How strongly is ¹³³Cs–²⁰Ne bound?

Let ρ = r/(6.5 Å) > 0 be the scaled separation in ¹³³Cs–²⁰Ne, and u = 1/ρ. At rotational quantum number J, in cm⁻¹,

H = −B d²/dρ² + BJ(J + 1)u² + V, B = 0.02296, V = −7.06u⁶ − 9.9u⁸ + 12.6u¹⁰.

B belongs to the reduced mass 17.38 daltons. V was fitted to counterpoise-corrected CCSD(T) energies in a diffuse triple-zeta basis from 5.9 to 12.3 Å (rms error 3% of the depth), so its coefficients are not the true long-range constants. The rounded numbers define H, whose continuum starts at 0.

Bound the lowest energy E at J = 0, and find the highest J at which H has a negative eigenvalue. All claims are about this model, not about experiment.

Bounds, including the tabulated min U and any figure marked "at least" or "at most", are rounded outwards (lower ones down, upper ones up). The percentages below come from the printed numbers.

V is lowest at u = 0.9868 (r = 6.587 Å), so E ≥ −4.389. The harmonic quantum there is 3.656. For any W(u), H = B(−d/dρ + W)(d/dρ + W) + U at J = 0, with U = V − 0.02296(W² + u² dW/du), so E ≥ min U. The wall 12.6u¹⁰ keeps U bounded below only if W has degree at most 5, with a top coefficient of at most 23.5 in size. With a constant and one power, the bounds and their slack (the distance to the best upper bound below, −2.7722456) are:

W | min U | slack/zero-point energy (1.62)
13 − 14u | −4.1 | 82%
12.8 − 14u² | −3.8 | 63%
12.3 − 14u³ | −3.51 | 46%
11.8 − 15u⁴ | −3.24 | 29%
11.36 − 15u⁵ | −2.97 | 12%

The best of these has U ≈ −2.9630 + 7.8248u⁵ − 5.3380u⁶ − 9.9000u⁸ + 7.4340u¹⁰, with minima −2.963 at u = 0 and −2.968 at u = 0.98. Each row below adds the power for which the search found the highest bound (the time is for its last solution alone):

added | W | min U | slack | time
u³ | 9.966 + 8.2744u³ − 22.6224u⁵ | −2.7744 | 0.13% | 300 ms
u² | 10.564 − 3.2393u² + 11.6553u³ − 23.3637u⁵ | −2.7735 | 0.077% | 300 ms
u⁴ | 10.9897 − 6.094u² + 15.7701u³ − 1.77475u⁴ − 23.2757u⁵ | −2.77297 | 0.045% | 200 ms
u | 9.160393 + 13.99922u − 41.912783u² + 57.27459u³ − 24.151143u⁴ − 18.75589u⁵ | −2.7722497 | 0.00025% | 200 ms

From above, ρ^76 exp(−70.6ρ) has ⟨uⁿ⟩ = 141.2ⁿ(152 − n)!/152!. Its kinetic energy is 0.7579 and ⟨V⟩ = −5.0134 − 6.6209 + 8.1587, so E ≤ −2.717. With the same exponential, Ritz's method gives −2.7688 with ρ^75 to ρ^78, −2.772195 with ρ^73 to ρ^82 and −2.7722456 with ρ^66 to ρ^95. The dissociation energy of ¹³³Cs–²⁰Ne thus lies in [2.7722456, 2.7722497] cm⁻¹, at least 63.1% of the well's depth. The harmonic level, min V plus half the quantum or −2.561, is too high by at least 0.21.

Rotation unbinds the pair once 0.02296J(J + 1) + U/u² ≥ 0 everywhere. With W = 0, V/u² ≥ −4.669, which rules out J ≥ 14. With W = 11.76u − 17.6u⁵,

U/u² ≈ −3.4453 + 4.4648u⁴ − 9.9000u⁶ + 5.4879u⁸ ≥ −3.4454,

and 0.02296·12·13 = 3.58176 rules out J ≥ 12. At J = 11, 60 powers of ρ give an energy of at most −0.245. So the last bound rotational level of ¹³³Cs–²⁰Ne has J = 11.

Gaps and ratios use the printed bounds unless stated. Intermediate decimals and uncertified values are each rounded from full precision, but the harmonic level uses the printed min V and quantum. The final lower bound is that of the W with 6 adjustable terms.